Pairing of 19 active electrons in levels of a periodic 4×6 tight-binding lattice: quasi-spin bounds

Above one frozen level, the model keeps five levels at ε = 0, 1, 2, 3, 4 (in model units), with room for 2, 2, 6, 2, 6 time-reversed pairs. Of the 19 electrons, one in level 5 stays unpaired (seniority 1), and its fixed energy 4 is left out. With p_j pairs in level j, and S₊ = Σ S_j₊ creating a pair in any state,
H = 2 p₂ + 4 p₃ + 6 p₄ + 8 p₅ − G S₊S₋, G = 0.1.
Bound the lowest energy E in this sector.

Bounds are rounded outwards (lower ones down, upper ones up), and the terms that go into them to the safe side. Gaps come from the printed numbers, unless stated otherwise.

Blocking leaves Ω = 2, 2, 6, 2, 5 places for 9 pairs. The levels are quasi-spins 1, 1, 3, 1, 5/2, with S_j₊S_j₋ = p_j(Ω_j − p_j + 1). The Fermi sea p = (2, 2, 5, 0, 0) gives E ≤ 24 − 0.1·(2·1 + 2·1 + 5·2) = 22.6. The total quasi-spin is ≤ 17/2, so its Casimir gives S₊S₋ ≤ 9·9 = 81 and E ≥ 24 − 0.1·81 = 15.9. The state φ that attains 81 fills each level to 9/17, and has energy (9/17)·80 − 8.1 ≤ 34.253.

Schur complement. The state φ draws 9 of 17 places without replacement, so its energy variance is (9·8/16)·[496/17 − (80/17)²] ≤ 31.6402. Orthogonal to φ the quasi-spin is ≤ 15/2, so S₊S₋ ≤ 8·8 and H ≥ 24 − 0.1·64 = 17.6. With φ's energy rounded down, the lower root of (34.2529 − E)(17.6 − E) = 31.6402 gives E ≥ 15.878.

Two-level pieces. Write H as a sum of four pieces, each with one step of the spectrum and a share of G, so that E is at least the sum of their minima. With q pairs above level k, a piece is tridiagonal in q, for two quasi-spins that Perron–Frobenius makes maximal.
k | piece | quasi-spins | q | lowest ≥
1 | 2 q − 0.001 S₊S₋ | 1, 15/2 | 7 to 9 | 13.9349
2 | 2 q − 0.001 S₊S₋ | 2, 13/2 | 5 to 9 | 9.9509
3 | 2 q − 0.072 S₊S₋ | 5, 7/2 | 0 to 7 | −1.9028
4 | 2 q − 0.026 S₊S₋ | 6, 5/2 | 0 to 5 | −1.0046
Piece 1 has diagonal (13.935, 15.934, 17.937) and off-diagonal −0.001·(√128, √126). Shifted by −13.9349, its pivots are 0.000100, 0.719, 4.0 > 0.
Piece 2 has diagonal (9.951, 11.946, 13.945, 15.948, 17.955) and off-diagonal −0.001·(√192, √294, √288, √180). Shifted by −9.9509, its pivots are 0.000100, 0.0751, 3.99, 6.00, 8.0 > 0.
Piece 4 has diagonal (−0.936, 0.83, 2.7, 4.674, 6.752, 8.934) and off-diagonal −0.026·(√180, √320, √378, √336, √200). Shifted by 1.0046, its pivots are 0.0686, 0.0608, 0.149, 3.96, 7.70, 9.9 > 0.
Summing all four, E ≥ 20.978.

Pair vibrations (RPA). Close the lowest three levels, with ten pairs and energy 28. Let b = S_j₋/√Ω_j above and S_j₊/√Ω_j below. Then b†b is at most the number of excitations and [b, b†] ≤ 1, so Bogoliubov's sum of squares for true bosons, if stable, still bounds H from below. Give the bosons the coupling 0.095, and bound the other 0.005 of G by the Casimir. The modes solve
2/z + 2/(z − 2) + 6/(z − 4) + 2/(6 − z) + 5/(8 − z) = 1/0.095.
At z = 5.0641 the left side is at most 0.39494 + 0.65273 + 5.63857 + 2.13699 + 1.70306 < 1/0.095, so this chemical potential is stable, and the roots below that are ≤ 0.164, 2.1738 and 5.0641. Their shifts from the closed levels give the zero-point energy, and the missing pair counts at the chemical potential, so E ≥ 28 − 5.0641 − (0.164 − 0) − (2.1738 − 2) − (5.0641 − 4) − 0.005·81 ≥ 21.129.

Barta. No off-diagonal element of H is positive, so E is at least the least local energy Hψ/ψ of any ψ > 0. With the amplitude Π x_j^p_j on each placement of the 9 pairs, Hψ/ψ = Σ 2ε_j p_j − G[9 + (Σ p_j/x_j)(Σ (Ω_j − p_j) x_j)]. For x = 1, 0.73, 0.49, 0.11, 0.11, the five lowest of the 142 fillings p and the highest are
(2, 2, 5, 0, 0): 24 − 0.1·(9 + 14.9439·1.26) ≥ 21.217
(2, 2, 3, 2, 0): 28 − 0.1·(9 + 29.044·2.02) ≥ 21.233
(2, 2, 4, 1, 0): 26 − 0.1·(9 + 21.993901·1.64) ≥ 21.493
(2, 0, 0, 2, 5): 52 − 0.1·(9 + (722/11)·4.4) ≥ 22.220
(1, 1, 0, 2, 5): 54 − 0.1·(9 + 66.0063·4.67) ≥ 22.275
(0, 0, 6, 0, 3): 48 − 0.1·(9 + 39.5177·3.9) ≥ 31.688
So E ≥ 21.217.

The projected BCS state (S₁₊ + 0.6 S₂₊ + 0.21 S₃₊ + 0.035 S₄₊ + 0.017 S₅₊)⁹|blocked⟩/9! has a squared norm of about 1.71×10⁻⁷, the t⁹ coefficient of (1 + t)² (1 + 0.36 t)² (1 + 0.0441 t)⁶ (1 + 0.001225 t)² (1 + 0.000289 t)⁵. It has ⟨p⟩ ≈ 1.98, 1.95, 4.86, 0.131, 0.0793 and, from unrounded values, Σ 2ε_j⟨p_j⟩ ≤ 24.74886 and ⟨S₊S₋⟩ ≥ 26.62637, so E ≤ 24.74886 − 0.1·26.62637 ≤ 22.0863. Barta's least and greatest local energies Hψ/ψ for a converged ψ > 0 (142 components, 30 ms) give 22.0647 ≤ E ≤ 22.0648, with ⟨p⟩ ≈ 1.98, 1.95, 4.85, 0.134, 0.0853. That upper bound is a gain of 0.5352 on the sea, of which this projected state misses 4.0%.

The column G = 0.1 gives the gap from each lower bound above to 22.0648, as a share of that gain. The other two use their own gains, and retuned, unrounded bounds.
method | G = 0.025 | G = 0.1 | G = 0.4 | time
Casimir | 6717% | 1152% | 108% | <1 ms
Schur | 11576% | 1156% | 73% | <1 ms
two-level pieces | 499% | 203% | 17% | 0.1 s
bosons | 220% | 175% | 67% | 90 ms
Barta | 387% | 158% | 12% | 60 ms